Choosing moments to bound the energy of an acyclic C₁₂H₁₄ non-Kekulé diradical in the Pariser–Parr–Pople model

The molecule is C₁₂H₁₄, with the SMILES [CH2]C=C(C=C)C([CH2])=C(C=C)C=C. Its 12 carbons, numbered in that order, have one π orbital each, and the 11 bonds are 1–2–3–4–5, 6–7, 8–9–10, 11–12, 3–6, 6–8 and 8–11. The Hamiltonian is H = −t Σ hᵢⱼ + U Σ nᵢ↑nᵢ↓ + Σ Vᵢⱼ(nᵢ − 1)(nⱼ − 1), where hᵢⱼ = Σσ (c†ᵢσ cⱼσ + h.c.) hops along a bond. Here t = 2.4 eV and U = 11.26 eV. The geometry is idealized as flat, with bonds of 1.4 Å and 120° angles; 1–2–3–6, 6–3–4–5, 2–3–6–7, 3–6–8–9, 6–8–9–10 and 6–8–11–12 are trans. The last sum has each pair of atoms once. At r Å apart, Vᵢⱼ is Ohno's form U/√(1 + (Ur/14.4)²) rounded to 0.01 eV, which at the shortest distances gives 7.59 eV at 1.40 Å, 5.25 eV at 2.425 Å and 4.68 eV at 2.80 Å.

E₀ is the lowest energy of this finite lattice model with 12 π electrons. Which of 11 families of constraints raise a lower bound on it most?

Bounds are rounded outwards (lower ones down, upper ones up). Unless stated otherwise, gaps and percentages come from the printed numbers.

The Hückel levels are ±5.367, ±4.157, ±2.400 (three times) and 0 (twice) eV, so 12 free electrons leave an open shell, with two in the two orbitals at 0 eV, at a total of −33.45 eV. With the interaction, the best determinant found, with Sᶻ = 1, gives E₀ ≤ −22.246 eV, and a Lanczos vector of spin 1 over 853,776 determinants gives E₀ ≤ −23.677 eV. Their difference, 1.431 eV, serves as the correlation energy.

A ground state makes the matrix ⟨A†B⟩ positive semidefinite for A, B in any list of operators, and has ⟨A†(Σnᵢ − 12)⟩ = 0, so the least ⟨H⟩ under these conditions is a lower bound. The first list has 1, cᵢσ, nᵢ, nᵢ↑nᵢ↓, cᵢ↑cᵢ↓, the spins Sᵢ and their adjoints. Averaging over spin rotations, particle–hole conjugation and the symmetry (1↔12, 2↔11, 3↔8, 4↔9, 5↔10) leaves 169 unknown moments, and the bound is −33.447 eV, which up to rounding is no better than dropping the interaction. No state has the optimal moments found. They make atom 2 empty, single and double with probabilities p₀ = 0.000, p₁ = 1.000 and p₂ = 0.000, for which Cauchy–Schwarz limits √(⟨h₁₂⟩² + ⟨h₂₃⟩²) to √(8p₁)(√p₀ + √p₂) = 0.00, yet they have √(1.651² + 1.025²) = 1.94.

At atom 3 the equations of motion are
  [c₃↑, H] = −2.4c₂↑ − 2.4c₄↑ − 2.4c₆↑ + 11.26n₃↓c₃↑ + φc₃↑,
  [n₃↓c₃↑, H] = 11.26n₃↓c₃↑ + φn₃↓c₃↑ − 2.4(n₃↓c₂↑ − S⁻₃c₂↓ + c†₂↓c₃↑c₃↓) − 2.4(n₃↓c₄↑ − S⁻₃c₄↓ + c†₄↓c₃↑c₃↓) − 2.4(n₃↓c₆↑ − S⁻₃c₆↓ + c†₆↓c₃↑c₃↓),
where φ = 7.59(n₂ − 1) + 7.59(n₄ − 1) + 7.59(n₆ − 1) + 5.25(n₁ − 1) + … is the potential of the other atoms.
They suggest some of these 11 candidates, each taken together with adjoints, spin-rotated images and i ↔ j:
- Hubbard operators: nᵢ↓cᵢ↑ on the 12 atoms
- bond hops: c†ᵢσ cⱼσ′ on the 11 bonds
- bond pairs: cᵢσ cⱼσ′ on the 11 bonds
- spin-dressed electrons: Sᶻᵢcⱼ↑ + S⁻ᵢcⱼ↓ on the 11 bonds
- charge-dressed electrons: nᵢcⱼ↑ on the 11 bonds
- assisted hops: Σσ (nᵢ,−σ − ½)c†ᵢσ cⱼσ on the 11 bonds
- spin-dressed Hubbard operators: Sᶻᵢ(nⱼ↓ − ½)cⱼ↑ + S⁻ᵢ(nⱼ↑ − ½)cⱼ↓ on the 11 bonds
- distant charge dressings: nᵢcₖ↑ on the 13 pairs i, k two bonds apart
- distant hops: c†ᵢσ cₖσ′ on the 13 pairs i, k two bonds apart
- three-site operators: the spin-½ parts of c†cc, one factor per atom, on the 13 connected triples
- two-site density matrices: ρ ⪰ 0 on the 11 bonds

Each round tries every candidate left. The table gives the share of the remaining gap that it closes, and the best is kept. A row ends when its family is kept. We stop after six rounds. Figures for sets whose bounds aren't printed use unrounded values.

candidate | round 1 | round 2 | round 3 | round 4 | round 5 | round 6
Hubbard operators | 54% | 6% | 9% | 4% | 21% | 9%
bond hops | 83%
bond pairs | 34% | 10% | 5% | 29% | 25%
spin-dressed electrons | 0% | 20% | 30%
charge-dressed electrons | 46% | 10% | 3% | 3% | 15% | 13%
assisted hops | 33% | 10% | 7% | 11% | 13% | 11%
spin-dressed Hubbard operators | 0% | 0% | 0% | 0.1% | 0.3% | 1%
distant charge dressings | 0% | 0% | 0.3% | 4% | 5% | 7%
distant hops | 0% | 23%
three-site operators | 0% | 6% | 3% | 33%
two-site density matrices | 30% | 6% | 3% | 21% | 17% | 0.4%

round | added | moments | largest block | seconds for the kept set | E₀ ≥ | gap/correlation energy
1 | bond hops | 337 | 14 | 0.2 | −25.333 | 116%
2 | distant hops | 597 | 20 | 0.5 | −24.960 | 90%
3 | spin-dressed electrons | 684 | 20 | 0.8 | −24.580 | 63%
4 | three-site operators | 1563 | 58 | 4.9 | −24.283 | 42%
5 | bond pairs | 1577 | 58 | 4.9 | −24.129 | 32%
6 | charge-dressed electrons | 1981 | 70 | 8.6 | −24.069 | 27%

The distant hops work together with the bond hops: they raise the bound by under 0.001 eV in round 1, but by 0.373 eV in round 2. Once the bond hops are in, the gain from Hubbard operators falls from 5.309 eV to 0.095 eV. Leaving one family out of the final set multiplies its gap by 4.5 (bond hops), 1.08 (distant hops), 2.6 (spin-dressed electrons), 1.42 (three-site operators), 1.31 (bond pairs) and 1.15 (charge-dressed electrons).

Here are some uncertified moments of the optima found, beside the symmetry-averaged trial state's. Some spin correlations are left out.

moment | round 1 | round 2 | round 6 | trial state
⟨n₁↑n₁↓⟩ | 0.144 | 0.140 | 0.143 | 0.146
⟨n₂↑n₂↓⟩ | 0.182 | 0.174 | 0.182 | 0.187
⟨n₃↑n₃↓⟩ | 0.185 | 0.166 | 0.181 | 0.178
⟨n₄↑n₄↓⟩ | 0.182 | 0.174 | 0.181 | 0.187
⟨n₅↑n₅↓⟩ | 0.143 | 0.140 | 0.143 | 0.146
⟨n₆↑n₆↓⟩ | 0.196 | 0.183 | 0.194 | 0.199
⟨n₇↑n₇↓⟩ | 0.130 | 0.106 | 0.118 | 0.127
⟨h₁₂⟩ | 1.562 | 1.544 | 1.550 | 1.584
⟨h₂₃⟩ | 1.032 | 1.017 | 0.965 | 0.930
⟨h₃₄⟩ | 1.035 | 1.018 | 0.967 | 0.935
⟨h₃₆⟩ | 0.973 | 0.935 | 0.887 | 0.838
⟨h₄₅⟩ | 1.561 | 1.543 | 1.549 | 1.580
⟨h₆₇⟩ | 1.422 | 1.296 | 1.321 | 1.381
⟨S₁·S₂⟩ | – | – | −0.372 | −0.380
⟨S₂·S₃⟩ | – | – | −0.156 | −0.144
⟨S₃·S₄⟩ | – | – | −0.157 | −0.145
⟨S₃·S₆⟩ | – | – | −0.141 | −0.121
⟨S₄·S₅⟩ | – | – | −0.372 | −0.379
⟨S₆·S₇⟩ | – | – | −0.287 | −0.305

With the multipliers checked in interval arithmetic, the families kept give −24.069 ≤ E₀ ≤ −23.677 eV. For the plain Hubbard model on the same graph, in units of t, here is the bracket with the first list and Hubbard operators, and the share of it that one more family closes.

model | Hubbard, U = 1t | Hubbard, U = 2t | Hubbard, U = 4t
E₀ ≤ | −11.330 | −9.222 | −6.326
E₀ ≥ | −11.685 | −9.897 | −7.385
bond hops | 1% | 7% | 11%
bond pairs | 0% | 0% | 0%
spin-dressed electrons | 63% | 59% | 55%
charge-dressed electrons | 18% | 19% | 19%
assisted hops | 0% | 0% | 0%
spin-dressed Hubbard operators | 20% | 26% | 32%
distant charge dressings | 13% | 8% | 4%
distant hops | 0% | 0% | 0%
three-site operators | 12% | 14% | 14%
two-site density matrices | 0% | 0% | 0%